A two-dimensional electron and a repulsive charge in a magnetic field and a parabolic dot, with a flux line: moment bounds

In effective atomic units H = ½(p + A)² + (9/32)r² + 1/r in the continuum plane, with A_φ = r + (1/3)/r and no spin. Enclose E, the lowest level that goes as e^(imφ) with m = −2 and vanishes at the origin.

Bounds are rounded outwards (lower ones down, upper ones up). Gaps and percentages come from the printed numbers.

The radial potential is (25/18)/r² + 1/r − 5/3 + 0.78125r². Without the charge, the lowest radial function is g = r^(5/3) exp(−0.625r²), at 5/3. Write E = 5/3 − b. Then b < 0, and g as a trial gives b ≥ −0.805 > −1.25.

The true radial function ψ is positive, so μⱼ = ∫rʲgψ dr are moments of a positive measure. Testing the equation against rʲg gives (b + 1.25j)μⱼ₊₁ = −μⱼ + ½j(j + 10/3)μⱼ₋₁. From μ₀ = 1,
  μ₁ = −1/b
  μ₂ = (−μ₁ + (13/6)μ₀)/(b + 1.25) = (12 + 26b)/[3b(5 + 4b)]
  μ₃ = (−μ₂ + (16/3)μ₁)/(b + 2.5) = (−184 − 180b)/[3b(5 + 4b)(5 + 2b)]
  μ₄ = (−μ₃ + (19/2)μ₂)/(b + 3.75) = (3016 + 6572b + 1976b²)/[3b(5 + 4b)(5 + 2b)(15 + 4b)]
  μ₅ = (−μ₄ + (44/3)μ₃)/(b + 5) = (−130488 − 170900b − 37608b²)/[9b(5 + 4b)(5 + 2b)(15 + 4b)(5 + b)]
  μ₆ = (−μ₅ + (125/6)μ₄)/(b + 6.25) = (4291952 + 9652600b + 4263432b² + 494000b³)/[9b(5 + 4b)(5 + 2b)(15 + 4b)(5 + b)(25 + 4b)]

So every Hankel determinant of the moments is positive. Each is cleared of positive factors here, and solved within the interval left so far.
  μ₀μ₂ − μ₁²: −15 + 26b² > 0, so b ≤ −0.75955.
  μ₁μ₃ − μ₂²: 510 + 375b − 617b² − 338b³ > 0, so b ≥ −0.78350.
  3×3, from μ₀ to μ₄: −231750 + 268875b + 1641300b² + 507900b³ − 1725520b⁴ − 1304528b⁵ − 237952b⁶ > 0, so b ≤ −0.77560.
  3×3, from μ₁ to μ₅: 115321500 + 339061500b + 239020125b² − 250897425b³ − 510760360b⁴ − 314085476b⁵ − 81700744b⁶ − 7625280b⁷ > 0, so b ≥ −0.77624.

To illustrate, take b a little off the final result. At b = −0.79, μ₁ to μ₃ are 1.26582, 1.95836 and 2.80275, and the matrix from μ₁ has pivots 1.27 and −0.23. At b = −0.77, μ₁ to μ₄ are 1.29870, 1.80826, 2.95847 and 4.77182, and the matrix from μ₀ has pivots 1.00, 0.122 and −1.6. So both are excluded.

Exact root isolation continues this, with abs(b) taken at the last upper bound:
last moment | degree in b | b ≥ | b ≤ | gap/abs(b) | seconds
μ₂ | 2 | −0.805 | −0.759 | 0.059 | <0.001
μ₃ | 3 | −0.784 | −0.759 | 0.032 | <0.001
μ₄ | 6 | −0.7835 | −0.7756 | 0.010 | 0.002
μ₅ | 7 | −0.77624 | −0.77560 | 8.2e-4 | 0.003
μ₆ | 12 | −0.77624 | −0.77599 | 3.2e-4 | 0.007
μ₇ | 14 | −0.776020 | −0.775993 | 3.5e-5 | 0.007
μ₈ | 20 | −0.7760192 | −0.7760092 | 1.3e-5 | 0.02
μ₉ | 22 | −0.7760106 | −0.7760092 | 1.8e-6 | 0.02
μ₁₀ | 30 | −0.77601059 | −0.77601009 | 6.4e-7 | 0.03
So 2.44267675 ≤ E ≤ 2.44267726. First-order theory gives b ≈ −√1.25·Γ(13/6)/Γ(8/3) ≈ −0.8043, which overstates the repulsion by 3.6%.